Ising model on the simple cubic lattice: how to share the energy among clusters

The infinite simple cubic lattice consists of the integer points (x, y, z), with metric R² = x² + y² + z². Each site has a spin σ = ±1, and H = Σ J σᵢσⱼ, counting each pair once, with couplings labelled by symmetry class.

class | R² | example | pairs per site
1 | 1 | (0,0,0) to (1,0,0) | 3
3 | 3 | (0,0,0) to (1,1,1) | 4
4 | 4 | (0,0,0) to (2,0,0) | 3

Bound the ground-state energy per site, E₀, for (J₁, J₃, J₄) = (5, −3, 4), (4, −1, 2) and (−3, 2, 1).

With spatial averages C = ⟨σᵢσⱼ⟩, the energy per site is E = 3J₁C₁ + 4J₃C₃ + 3J₄C₄. If a cluster's energy ε averages to E over its symmetry images, then E₀ ≥ min ε. Equal shares divide each coefficient by the number of such terms in the cluster. Optimized shares, from a linear program, move weight between terms that are congruent under the lattice's symmetries. Consistent marginals also allow differences of congruent products that are not in H, which average to zero too. Every bound is checked exactly on all states. The clusters need not be nested, and a site's letter also stands for its value.

sites | cluster | terms in C₁, C₃, C₄ | states up to symmetry
7 | a (1,1,−1), b (0,0,0), c (2,0,0), d (1,1,0), e (0,2,0), f (2,2,0), g (1,1,1) | 2, 8, 5 | 36
8 | a (0,−1,0), b (−1,0,0), c (1,0,0), d (0,1,0), e (0,−1,1), f (−1,0,1), g (1,0,1), k (0,1,1) | 4, 8, 4 | 34
10 | a (0,0,−1), b (1,0,−1), c (0,−1,0), d (1,−1,0), e (0,0,0), f (1,0,0), g (0,1,0), k (1,1,0), l (0,0,1), m (1,0,1) | 13, 8, 4 | 123
12 | a (1,1,−1), b (0,0,0), c (2,0,0), d (1,1,0), e (0,2,0), f (2,2,0), g (0,0,1), k (2,0,1), l (1,1,1), m (0,2,1), o (2,2,1), p (1,1,2) | 7, 16, 10 | 466
13 | a (0,0,0), b (1,0,0), c (2,0,0), d (0,1,0), e (2,1,0), f (0,2,0), g (1,2,0), k (2,2,0), l (1,0,1), m (0,1,1), o (1,1,1), p (2,1,1), r (1,2,1) | 16, 12, 8 | 1236

The 7-site cluster can be checked by hand. The table below lists its states up to symmetry and a flip of all spins, with their sums of the terms in C₁, C₃, C₄, and their energies.
For (5, −3, 4), equal shares for (C₁, C₃, C₄) are (15/2, −3/2, 12/5), which gives ε₁ ≥ −111/5. Adding −(9/10)(bc + be + cf + ef) + (18/5)ag, which averages to 0, gives ε₁′ ≥ −15.
For (4, −1, 2), equal shares are (6, −1/2, 6/5), which gives ε₂ ≥ −78/5. Adding −(7/10)(bc + be + cf + ef) + (14/5)ag, which averages to 0, gives ε₂′ ≥ −10.
For (−3, 2, 1), equal shares are (−9/2, 1, 3/5), which gives ε₃ ≥ −14.

abcdefg | sums of its terms | 10ε₁ | ε₁′ | 10ε₂ | ε₂′ | 10ε₃
+++++++ | 2, 8, 5 | 150 | 15 | 140 | 14 | 20
++++++− | 0, 0, 3 | 72 | 0 | 36 | −2 | 18
+++++−+ | 2, 4, 1 | 114 | 15 | 112 | 14 | −44
+++++−− | 0, 0, −1 | −24 | −6 | −12 | −4 | −6
++++−−+ | 2, 0, 1 | 174 | 21 | 132 | 16 | −84
++++−−− | 0, 0, −1 | −24 | −6 | −12 | −4 | −6
+++−+++ | −2, 8, 5 | −150 | −15 | −100 | −10 | 200
+++−++− | 0, 0, 3 | 72 | 0 | 36 | −2 | 18
+++−+−+ | −2, 4, 1 | −186 | −15 | −128 | −10 | 136
+++−+−− | 0, 0, −1 | −24 | −6 | −12 | −4 | −6
+++−−−+ | −2, 0, 1 | −126 | −9 | −108 | −8 | 96
++−+−++ | 2, 0, −3 | 78 | 15 | 84 | 14 | −108
++−+−+− | 0, 0, −5 | −120 | −12 | −60 | −6 | −30
++−+−−+ | 2, −4, 1 | 234 | 27 | 152 | 18 | −124
++−−−++ | −2, 0, −3 | −222 | −15 | −156 | −10 | 72
++−−−−+ | −2, −4, 1 | −66 | −3 | −88 | −6 | 56
+−−+−−+ | 2, −8, 5 | 390 | 39 | 220 | 22 | −140
+−−−−−+ | −2, −8, 5 | 90 | 9 | −20 | −2 | 40

For (5, −3, 4), take σ = −1 only where x + y − z ≡ 0, 1 mod 4 (4-site cell). Its moments (C₁, C₃, C₄) are (0, 0, −1), so E₀ ≤ −12. The table gives a lowest state of each cluster under equal shares, and its lower bounds. Gaps, in brackets, are relative to the ordering energy (a uniformly random configuration’s energy minus this one’s), 12. An entry “same” repeats the bound to its left.

sites | lowest state | equal | optimized | marginals
7 | ++−−−++ | −111/5 (85%) | −15 (25%) | same
8 | ++−−−−++ | −27 (125%) | same | same
10 | +−+−+−−+−+ | −231/13 (48%) | −13 (8.3%) | −12
12 | ++−−−+−+−+−+ | −159/7 (89%) | −15 (25%) | same
13 | ++−+−−−+−−+++ | −63/4 (31%) | −13 (8.3%) | −12

So E₀ = −12. On 7 sites equal shares pick ++−−−++, which, averaged over the cluster's symmetries, gives ⟨ag⟩ = 1 but ⟨bc⟩ = −1, although these are congruent. On 10 sites optimized shares still allow ++++−−++++ (1/3) and +−+−+−−+−+ (2/3), which give ⟨adek⟩ = −1/3 but ⟨abcg⟩ = 1.

For (4, −1, 2), take σ = −1 only at (0,0,0), (1,1,0), (1,2,0), (0,3,0), (0,1,1), (1,1,1), (0,2,1), (1,3,1), (0,0,2), (0,2,2), (0,0,3), (0,3,3), with periods (1,0,2), (2,0,−2), (0,4,0) (24-site cell). Its moments are (−1/3, 1/6, −1/3), so E₀ ≤ −20/3. Gaps, in brackets, are relative to the ordering energy, 20/3.

sites | lowest state | equal | optimized | marginals
7 | ++−−−++ | −78/5 (134%) | −10 (50%) | same
8 | ++−−−−++ | −18 (170%) | same | same
10 | +−+−+−−+−+ | −138/13 (59%) | −22/3 (10%) | −34/5 (2.0%)
12 | ++−−−+−+++−− | −78/5 (134%) | −10 (50%) | same
13 | ++−−++−+−++−+ | −29/3 (45%) | −22/3 (10%) | −34/5 (2.0%)

So −34/5 ≤ E₀ ≤ −20/3.

For (−3, 2, 1), take σ = −1 only where z ≡ 0 mod 2 (2-site cell). Its moments are (1/3, −1, 1), so E₀ ≤ −8. Gaps, in brackets, are relative to the ordering energy, 8. Consistent marginals gain nothing over optimized shares on these clusters.

sites | lowest state | equal | optimized
7 | +−−+−−+ | −14 (75%) | same
8 | +−−++−−+ | −14 (75%) | same
10 | ++−−++−−++ | −110/13 (5.8%) | −8
12 | +−−+−−−−+−−+ | −14 (75%) | same
13 | ++++++++−−−−− | −19/2 (19%) | −8

So E₀ = −8. On 10 sites equal shares pick ++−−++−−++, which gives ⟨ae⟩ = 0 but ⟨ab⟩ = 1.

The linear programs for the two largest clusters took 0.2 s on 12 sites and 0.6 s on 13 sites.